A donor in a prolate valley and a parabolic well

The masses along x, y and z are 1, 1 and 5. In effective atomic units H = ½p_x² + ½p_y² + 0.1p_z² + 0.001z² − 1/r. Enclose E, the lowest level with L_z = m = 2 and even parity under z → −z, in the 3D continuum.

Bounds are rounded outwards (lower ones down, upper ones up), and each ε up to which W ≥ 0 is proved is rounded down. Gaps and percentages come from the printed numbers.

Without the attraction the spectrum starts at E₀ = 0.01, the zero-point energy of the well.

Lowering every inverse mass to 0.2 and dropping the harmonic term leaves a Coulomb level with n = 3, so E ≥ −1/(2·0.2·3²) ≥ −0.27778. The kinetic energy contains 0.1(p_x² + p_y² + p_z²) and 0.4(p_x² + p_y²). Each can take part of the charge, as a Coulomb problem in 3 and 2 dimensions with n ≥ 3 and 5/2. Shares in the ratio 1.8 : 5 give E ≥ −1/13.6 ≥ −0.07353. From above, the trial function r² e^(−λr) with nℓ = 3d has ⟨H⟩ = (31/70)λ² − (1/3)λ + 0.002/λ², and λ = 0.43 gives E ≤ −0.05063.

To prove E ≥ ε, show that H − ε has no negative eigenvalue. For a share t of the kinetic energy, write H − ε = [t(p² + λ²)/2 − 1/r] + W. The bracket is diagonal in the Sturmians, which are Coulomb functions with the common exponent λ and ⟨1/r⟩ = 1. Its entries are tλn − 1, with n = radial nodes + ℓ + 1, so only the first few are negative. W is a sum of squares ‖Xψ‖². Projecting each Xψ on a few Sturmians can only lower it, and leaves a finite matrix (Bazley–Fox).

Take t = 0.2, λ = 0.88 and ε = −0.07745, so that W = 0.4(p_x² + p_y²) + 0.001z² + 0.00001. Drop the last term, which is positive. Let c₁ to c₈ be ψ's coefficients on (nℓ) = 3d, 4d, 5d, 5g, 6d, 6g, 7d, 7g. The bracket is nonnegative on all others, and on these it gives
  −0.472c₁² − 0.296c₂² − 0.12c₃² − 0.12c₄² + 0.056c₅² + 0.056c₆² + 0.232c₇² + 0.232c₈².
Projected on n ≤ 5, the term in p_x² + p_y² adds
  0.8917(c₁ + (17√6/114)c₂ − 0.1149c₃ + (25√7/266)c₄ − (2√14/133)c₅ + 0.07863c₆)²
  + 0.9448(c₂ + (9√14/119)c₃ − (√42/714)c₄ − (4√21/119)c₅ + 0.2153c₆)²
  + 0.6389(c₃ − (√3/54)c₄ + (√6/4)c₅ − (√30/54)c₆)²
  + 0.3911(c₄ + (√10/10)c₆)²
  + 0.3520(c₅)²
  + 0.3520(c₆)².
The term in z² adds
  0.008804(c₁ − (√6/2)c₂ + (√21/7)c₃ + (5√7/7)c₄ − (√14/28)c₅ − (√70/14)c₆)²
  + 0.01321(c₂ − (3√14/7)c₃ − (10√42/63)c₄ + (3√21/14)c₅ + 2.114c₆ − (√21/21)c₇ − (√2310/63)c₈)².
The sum has the diagonal 0.429, 0.794, 0.644, 0.372, 0.686, 0.565, 0.233, 0.240. Eliminating c₈ down to c₁ gives the pivots 0.240, 0.233, 0.563, 0.681, 0.352, 0.476, 0.466, 0.028. With no negative pivots, E ≥ −0.07745.

Now every square is projected on n ≤ N + 1 and ℓ ≤ max ℓ + 1. The upper bound is Rayleigh–Ritz's on n ≤ N, with its own λ, and both are checked in interval arithmetic.
N | max ℓ | functions | λ | t | lower | upper | gap/binding | seconds, given λ
3 | 2 | 1 | 0.9 | 0.19 | −0.087 | −0.050 | 0.51 | 0.03
4 | 3 | 2 | 0.75 | 0.2 | −0.076 | −0.050 | 0.36 | 0.03
5 | 4 | 4 | 0.75 | 0.19 | −0.0672 | −0.0596 | 0.11 | 0.03
7 | 6 | 9 | 0.75 | 0.19 | −0.06294 | −0.06156 | 0.019 | 0.03
9 | 8 | 16 | 0.75 | 0.19 | −0.06234 | −0.06202 | 0.0044 | 0.04
12 | 11 | 30 | 0.75 | 0.19 | −0.062227 | −0.062166 | 8.4e-4 | 0.04
16 | 15 | 56 | 1 | 0.13 | −0.0622049 | −0.0622013 | 5.0e-5 | 0.04
22 | 19 | 108 | 1 | 0.13 | −0.062203651 | −0.06220345 | 2.8e-6 | 0.07
30 | 23 | 198 | 1.2 | 0.093 | −0.062203596 | −0.062203582 | 1.9e-7 | 0.1
The binding energy obeys 0.072203582 ≤ E₀ − E ≤ 0.072203596, and relative gaps use its lower end. The earlier lower bounds fall short of the best upper one by 299% (heaviest mass), 16% (split charge) and 21% (the worked projection).

At N = 16 and ε = −0.0622049, W = 0.435(p_x² + p_y²) + 0.035|p_z − 0.1iz|² + 0.00065z² + 0.0007049. Without the term in p_x² + p_y², the bound is −0.40; without |p_z − 0.1iz|², the bound is −0.06273; without z², the bound is −0.0646.

Keeping only the lowest angular momenta, at N = 16 and the same λ, with t searched afresh:
max ℓ | its weight in ψ at N = 30 (uncertified) | lower | upper
2 | 0.8414 | −0.073 | −0.050
4 | 0.1295 | −0.0643 | −0.0596
6 | 0.0236 | −0.06259 | −0.06158
8 | 0.0044 | −0.062283 | −0.06205
10 | 8.7e-4 | −0.062221 | −0.062167

At N = 16 and λ = 1, a small t leaves more Sturmians with tλn < 1, and a large t makes W ≥ 0 fail sooner:
t | 1/(tλ) | W ≥ 0 is proved up to ε = | lower
0.01 | 100 | 0.00450 | none found
0.03 | 33.3 | −0.00650 | none found
0.07 | 14.3 | −0.02850 | −0.0622048
0.13 | 7.69 | −0.06150 | −0.0622049
0.16 | 6.25 | −0.07800 | −0.0781

The best Ritz function's moments (uncertified), with the first trial's in brackets, are ⟨1/r⟩ ≈ 0.138 (0.143), ⟨x² + y²⟩ ≈ 79.9 (64.9), ⟨z²⟩ ≈ 3.31 (10.8), ⟨p_x² + p_y²⟩ ≈ 0.129 (0.158) and ⟨p_z²⟩ ≈ 0.0779 (0.0264).

Other levels, bounded the same way:
sector | level | lower | upper | level − E ≥ | ≤
m = 0, even in z | 1 | −0.790935 | −0.790920 | −0.728732 | −0.728716
m = 1, even in z | 1 | −0.159861 | −0.159860 | −0.097658 | −0.097656

Varying the coefficient of z²:
coefficient of z² | E₀ | binding at least | at most
0.00016 | 0.004 | 0.069412 | 0.069419
0.00064 | 0.008 | 0.071458 | 0.071459
0.001 | 0.01 | 0.072203 | 0.072204
0.00256 | 0.016 | 0.073794 | 0.073798